Three proposed lower bounds for one electron and charges 1/2 and 1/2 at R = 3.6

In atomic units and in the continuum, h = −∇²/2 − 1/(2r₁) − 1/(2r₂), with the centres fixed 3.6 apart. E is its lowest level.
Test these claims.
(a) Each centre binds the electron by at most its own 1s energy, so E ≥ −1/8 − 1/8.
(b) By Teller's theorem the total energy, with the repulsion (1/4)/3.6, is at least that of the separated parts, so E ≥ −1/8 − (1/4)/3.6.
(c) The 1s orbital of the first centre is that atom's exact ground state, so perturbing it to first order gives E ≥ −1/8 − (1/2)·(1 − 2.8·e^(−3.6))/3.6.

Final and intermediate bounds are rounded outwards (lower ones down, upper ones up) unless marked otherwise, with their coefficients and those of P rounded in the safe direction. The gap comes from the printed bounds.

1. A bound that holds. Put ξ = (r₁ + r₂)/3.6, η = (r₂ − r₁)/3.6, x = η² and ψ = (ξ + c)^σ·e^(−pξ)P(x), with σ = 3.6/(2p) − 1. Then hψ/ψ + 2p²/3.6² = (GP/P − f)/(2r₁r₂), where y = 1/(ξ + c),
f = σ[2pc + σ + 1 − 2(p(c² − 1) + cσ)y + (σ − 1)(c² − 1)y²] and GP = (1 − x)(p²P − 2P′ − 4xP″) + 4xP′.
By Barta's inequality, P > 0 and GP ≥ P·max f prove that h is at least −2p²/R², with R the distance between the centres. P comes from the power series, and a polynomial is nonnegative on [0, 1] if its coefficients' running sums are.
At p = 1.37, σ = 3.6/2.74 − 1 ≈ 0.31387, and c = 0.9 gives f ≤ 1.187 − 0.013y + 0.041y² ≤ 1.192 for 0 < y ≤ 1/1.9.
P = 1 + 0.3424x + 0.0343x² has GP − 1.192P = 0.0001 + 0.00040976x + 0.06684151x² − 0.06437767x³, with running sums 0.0001, 0.00050976, 0.06735127, 0.0029736.
So E ≥ −2·1.37²/3.6² ≥ −0.28965.

2. A trial state. Take e^(−1.25ξ)Y with Y = 1 + 0.4η². The volume element is (ξ² − η²)dξ dη. So for charges Z₁ and Z₂ and a decay rate w in ξ, ⟨h⟩ = 2⟨w²(ξ² − 1) + (1 − η²)Y′²/Y² − R(Z₁ + Z₂)ξ − R(Z₁ − Z₂)η⟩/(R²⟨ξ² − η²⟩), with separate averages over ξ and η. The weight e^(−2.5ξ) on ξ > 1 gives ⟨ξ⟩ = 1.4 and ⟨ξ²⟩ = 2.12. Also
Y² = 1 + 0.8η² + 0.16η⁴ and (1 − η²)Y′² = 0.64η² − 0.64η⁴.
The weight Y² has mean 487/375 on |η| < 1, and gives ⟨η²⟩ = 1355/3409 and ⟨(1 − η²)Y′²/Y²⟩ = 32/487. So
⟨h⟩ ≈ 2(1.25²·1.12 + 0.0657084 − 3.6·1.4)/(3.6²(2.12 − 0.397477)), and ⟨h⟩ ≤ −0.28886.

3. The claims.
(a) comes to −0.25, and is false: the trial state lies at least 0.03886 below it. Each 1s energy uses the whole kinetic energy, and h has it only once.
(b) comes to −0.19445 (rounded down), and is false: the trial state lies at least 0.09441 below it. Teller's theorem is about the Thomas–Fermi functional, not the Schrödinger equation.
(c) comes to −0.25327 (rounded down), and is false: the trial state lies at least 0.03559 below it. E is concave in the second charge, so its tangent is an upper bound.

Result: −0.28965 ≤ E ≤ −0.28886. The gap is 0.27% of the trial state's total binding, 0.28886.